A strict-correlation bound on the ground state of five electrons hopping on 9 sites of a honeycomb lattice

A finite lattice model has five spin-polarized electrons, at most one per site. Along two unit vectors at 60°, the sites are A (1,0), B (4,0), C (0,1), D (2,1), E (3,1), F (0,2), G (1,2), H (1,3), J (2,3):

   A     B
  C   D E
   F G
      H J

The screened pair energy 120 exp(−r/3)/r is rounded to w = 86, 39, 31, 19, 15, 11, 10 at squared distances r² = 1, 3, 4, 7, 9, 12, 13. A neutralizing background, −(5/9)Σ_j w_ij, gives the rounded site energies v = A −141, B −119, C −165, D −217, E −186, F −188, G −236, H −183, J −141. With n_i counting the particles on site i, the Hamiltonian is Ĥ = T + Σ v_i n_i + W, where W is the total repulsion and T hops with amplitude −t = −8 along the bonds AC, BE, CF, DE, DG, FG, GH, HJ. E₀ is its lowest eigenvalue.

Bounds are rounded outwards (lower ones down, upper ones up). Gaps come from the printed numbers.

The pair energies are
   B  C  D  E  F  G  H  J
A 15 86 39 19 39 31 15 10
B    10 39 86 11 19 15 19
C       31 15 86 39 19 11
D          86 39 86 39 31
E             19 39 31 39
F                86 39 19
G                   86 39
H                      86

Upper bounds. Without hopping, the best configuration (list of occupied sites) is ABDFH, with repulsion 15 + 39 + 39 + 15 + 39 + 11 + 15 + 39 + 39 + 39 = 290 and site energy −848, so E₀ ≤ −558. A trial vector from diagonalizing 126 states gives E₀ ≤ −577.94, with ⟨n⟩ = A 0.77, B 0.73, C 0.26, D 0.85, E 0.31, F 0.86, G 0.23, H 0.67, J 0.33 (rounding makes them total 5.01). Gaps are relative to the 19.94 that hopping gains.

Lower bounds. For any potential u, Ĥ = (T + Σ (v_i + u_i) n_i) + (W − Σ u_i n_i). The first part describes free fermions, and is at least the sum of its lowest filled levels, which are rounded down here. The second is classical, and is at least its minimum over the 126 configurations.
1. Take u = 0. The filled levels sum to −241.13 − 216.47 − 189.63 − 184.95 − 183.01 = −1015.19. The classical minimum is 261, at ABDFJ. So E₀ ≥ −754.19 (gap 884%).
2. Take u = −v, which leaves bare hopping. The filled levels sum to −16.43 − 11.32 − 9.67 − 4.56 + 0.00 = −41.98. The classical minimum is 290 − 848 = −558, at ABDFH. So E₀ ≥ −599.98 (gap 111%).
3. Take the mean field of the trial occupations, Σ_{j≠i} w_ij ⟨n_j⟩, rounded and shifted: u = (22, 0, 100, 79, 109, 48, 174, 48, 42). The filled levels sum to −142.18 − 139.67 − 137.19 − 120.37 − 120.11 = −659.52. The classical minimum is 328 − 447 = −119, at ACEGJ. So E₀ ≥ −778.52 (gap 1006%).
4. Maximize over u, which is Kohn–Sham theory with the strictly correlated functional, and round: u = (20, 0, 52, 91, 75, 64, 110, 63, 19). The filled levels sum to −140.12 − 130.38 − 129.45 − 124.78 − 121.85 = −646.58. The classical minimum is 290 − 238 = 52, at ABDFH (tied with ACEGJ, ADEFH, AEFGJ and BCDGJ). So E₀ ≥ −594.58 (gap 83%).

Before u is rounded, mixtures of the free ground states and of the classical minima share one density, A 0.72, B 0.70, C 0.32, D 0.73, E 0.30, F 0.68, G 0.55, H 0.45, J 0.55 (uncertified). The determinant of the filled levels is itself a trial state, with energy at most −564.5. The gap of 16.64 has two sources: the trial vector lies 7.46 above step 4's sum of levels and 9.18 above its classical minimum. Eight of the vector's likeliest configurations are
configuration | repulsion W | Σu | W − Σu above its minimum | probability
ABDFH | 290 | 238 | 0 | 0.337
ADEFH | 365 | 313 | 0 | 0.117
ABDFJ | 261 | 194 | 15 | 0.099
BCDFH | 328 | 270 | 6 | 0.077
BCDGJ | 324 | 272 | 0 | 0.043
AEFGJ | 340 | 288 | 0 | 0.041
ADEFJ | 340 | 269 | 19 | 0.033
BCDFJ | 296 | 226 | 18 | 0.031

Changing the hopping, with u optimized anew and each gap relative to that hopping's gain:
t | E₀ ≥, with u = 0 | E₀ ≥, best u | E₀ ≤ | gap
2 | −749.4 | −565.28 | −559.51 | 382%
5 | −751.1 | −579.77 | −566.73 | 149%
8 | −754.2 | −594.58 | −577.94 | 83%
15 | −766.7 | −629.98 | −609.81 | 39%
50 | −901.5 | −811.72 | −787.79 | 10%
200 | −1666.7 | −1597.89 | −1572.12 | 2.5%